Density-matrix bounds for TlO as its bond stretches, (7e, 7o)

The bond length is set to r = 1.7, 2.05, 2.5, 3, 3.5, 4.1 and 5.1 Å. At each point H is the Coulomb Hamiltonian of 7 electrons in the 7 natural orbitals of a ²B₂ CASSCF/def2-SVP (core potential on Tl) solution, with 11 inner orbitals (6 a₁, 1 a₂, 2 b₁, 2 b₂) kept full. This finite model is defined by its integrals in double precision, and its lower bounds say nothing about the continuum.

Orbitals at 2.05 Å (C2v labels; main atomic weights; outer means beyond the valence shells):
1 (a₁): σ on O; O 2s 85%, O 2p 11%
2 (b₁): O 2pπ
3 (a₁): σ; O 2p 77%, Tl 6p 15%
4 (b₂): O 2pπ
5 (a₁): partly outer σ
6 (b₁): partly outer O pπ
7 (b₂): outer O pπ

E(r) is H's lowest doublet eigenvalue, in millihartree (mEh) from −246.265 hartree. The correlation energy will mean its depth below Φ, the high-spin determinant of these orbitals with most weight in that state. How do the lower bounds hold up along this path, and what do they prove about its shape?

Energy bounds are rounded outwards (lower ones down, upper ones up). The gaps and percentages that follow come from the printed numbers.

⟨H⟩ is linear in the one- and two-electron density matrices (the moments), so its minimum under conditions that every state obeys is a lower bound, here certified in interval arithmetic. The minimizing moments are called the optimum. With annihilators a, occupations n = a†a and their total N, ⟨B†B⟩ ≥ 0 for any linear combination B of monomials aa (D), a†a† (Q) or a†a (G). For aaa (T1) or a†aa (T2), the three-electron terms cancel in ⟨B†B + BB†⟩ ≥ 0. With S_z = S = 1/2, the sum rules are ⟨X(N↑ − 4)⟩ = ⟨X(N↓ − 3)⟩ = ⟨XS₊⟩ = 0 for X = 1 or a†a.

Full CI gives the trial state Ψ (²B₂), which is numerically exact, so the gaps below are the lower bounds' own slack.
r | natural occupations | weight of Φ | correlation energy | E ≤
1.7 Å | 2.00 1.98 1.98 0.99 0.02 0.02 0.01 | 0.97 | 68.9 | 48.658
2.05 Å | 2.00 1.98 1.97 0.99 0.03 0.02 0.01 | 0.97 | 74.8 | −74.477
2.5 Å | 2.00 1.97 1.96 0.99 0.04 0.03 0.01 | 0.96 | 79.3 | −67.556
3 Å | 2.00 1.98 1.94 0.99 0.06 0.02 0.01 | 0.95 | 82.8 | −26.234
3.5 Å | 2.00 1.99 1.67 1.00 0.33 0.01 0.01 | 0.78 | 117 | 2.990
4.1 Å | 2.00 1.99 1.32 1.00 0.68 0.01 0.00 | 0.56 | 174 | 13.655
5.1 Å | 2.00 1.99 1.10 1.00 0.90 0.01 0.00 | 0.43 | 231 | 16.933
At 4.1 Å and 5.1 Å, Φ is a poor reference. It may lie well above the Hartree–Fock determinant, which would make the relative gaps there look smaller.

Lower bounds, with each gap as a share of the correlation energy:
r | DQ | DQG | DQG+T1 | DQG+T1+T2
1.7 Å | −259 (447%) | 43.09 (8.1%) | 46.10 (3.7%) | 48.480 (0.26%)
2.05 Å | −409 (447%) | −81.45 (9.3%) | −77.89 (4.6%) | −74.715 (0.32%)
2.5 Å | −413 (436%) | −74.94 (9.3%) | −71.27 (4.7%) | −67.841 (0.36%)
3 Å | −371 (416%) | −34.69 (10%) | −30.53 (5.2%) | −26.543 (0.37%)
3.5 Å | −333 (287%) | −7.88 (9.3%) | −3.55 (5.6%) | 2.569 (0.36%)
4.1 Å | −299 (180%) | 1.43 (7.0%) | 7.21 (3.7%) | 13.504 (0.087%)
5.1 Å | −267 (123%) | 4.66 (5.3%) | 10.54 (2.8%) | 16.846 (0.038%)
mean seconds | 0.1 | 0.2 | 0.5 | 3.1

Next is the DQG optimum, uncertified. An eigenvalue is the least value of a condition's mean square over B with coefficients of norm 1 (– if above −10⁻⁵). At every point another doublet is so close that the optimum may resemble a mixture of states.
r | DQG gap | largest difference from Ψ's occupations | T1 eigenvalue | T2 eigenvalue | gap closed by T1
1.7 Å | 5.568 | 0.21 | −0.0031 | −0.0046 | 54%
2.05 Å | 6.973 | 0.33 | −0.0042 | −0.0058 | 51%
2.5 Å | 7.384 | 0.34 | −0.0048 | −0.0059 | 50%
3 Å | 8.456 | 0.39 | −0.0047 | −0.0062 | 49%
3.5 Å | 10.87 | 0.47 | −0.0074 | −0.0096 | 40%
4.1 Å | 12.225 | 0.36 | −0.0065 | −0.0080 | 47%
5.1 Å | 12.273 | 0.30 | −0.0057 | −0.0068 | 48%

At 2.05 Å, Ψ has the leading weights |2221000⟩ 0.968, |2111110⟩ 0.0090, |2201200⟩ 0.0066 (digits are occupations of that point's natural orbitals, in order). The DQG optimum violates T1, for example on orbitals 4 [O 2pπ] and 7 [outer O pπ]. For B = a₇↑a₄↓a₄↑ (braces are anticommutators), {B†, B} = n₄↑n₄↓n₇↑ + (1−n₄↑)(1−n₄↓)(1−n₇↑) = 1 − n₄↑ − n₄↓ − n₇↑ + n₄↑n₄↓ + n₄↑n₇↑ + n₄↓n₇↑ has the mean 0.0008 in Ψ, but −0.0011 in that optimum. Alone, this inequality gives E ≥ −81.42, closing 0.4% of the gap.

That optimum also violates T2, for example on orbitals 2, 4 [O 2pπ] and 7 [outer O pπ]. For B = a†₂↓a₇↑a₄↑, {B†, B} = (1−n₂↓)n₄↑n₇↑ + n₂↓(1−n₄↑)(1−n₇↑) = n₂↓ − n₂↓n₄↑ − n₂↓n₇↑ + n₄↑n₇↑ has the mean 0.0009 in Ψ, but −0.0008 in that optimum. Alone, this inequality gains next to nothing.

At 5.1 Å, where the DQG gap is largest in mEh, Ψ has the leading weights |2221000⟩ 0.427, |2201200⟩ 0.323, |2211100⟩ 0.242. The DQG optimum violates T2, for example on orbitals 2 [O 2pπ] and 6, 7 [outer O pπ]. For B = a†₇↑a₆↑a₂↑, {B†, B} = n₂↑n₆↑(1−n₇↑) + (1−n₂↑)(1−n₆↑)n₇↑ = n₇↑ + n₂↑n₆↑ − n₂↑n₇↑ − n₆↑n₇↑ has the rounded mean 0.000 in Ψ, but −0.003 in that optimum. Alone, this inequality gives E ≥ 5.29, closing 5.1% of the gap.

That optimum also violates T1, for example on orbitals 1 [O 2sσ], 2 [O 2pπ] and 6 [outer O pπ]. For B = a₆↑a₂↑a₁↓, {B†, B} = n₁↓n₂↑n₆↑ + (1−n₁↓)(1−n₂↑)(1−n₆↑) = 1 − n₁↓ − n₂↑ − n₆↑ + n₁↓n₂↑ + n₁↓n₆↑ + n₂↑n₆↑ has the rounded mean 0.000 in Ψ, but −0.003 in that optimum. Alone, this inequality gives E ≥ 4.81, closing 1.2% of the gap.

One point's lower bound and another's upper bound enclose E(5.1 Å) − E(2.05 Å), which the trial energies put at 91.41.
conditions | at least | at most | width over that
DQG | 4.66 − (−74.477) = 79.137 | 16.933 − (−81.45) = 98.383 | 21%
DQG+T1 | 10.54 − (−74.477) = 85.017 | 16.933 − (−77.89) = 94.823 | 11%
DQG+T1+T2 | 16.846 − (−74.477) = 91.323 | 16.933 − (−74.715) = 91.648 | 0.36%
DQG+T1 proves that 2.05 Å is the lowest of these points in this orbital space, whereas DQG cannot rule out 2.5 Å.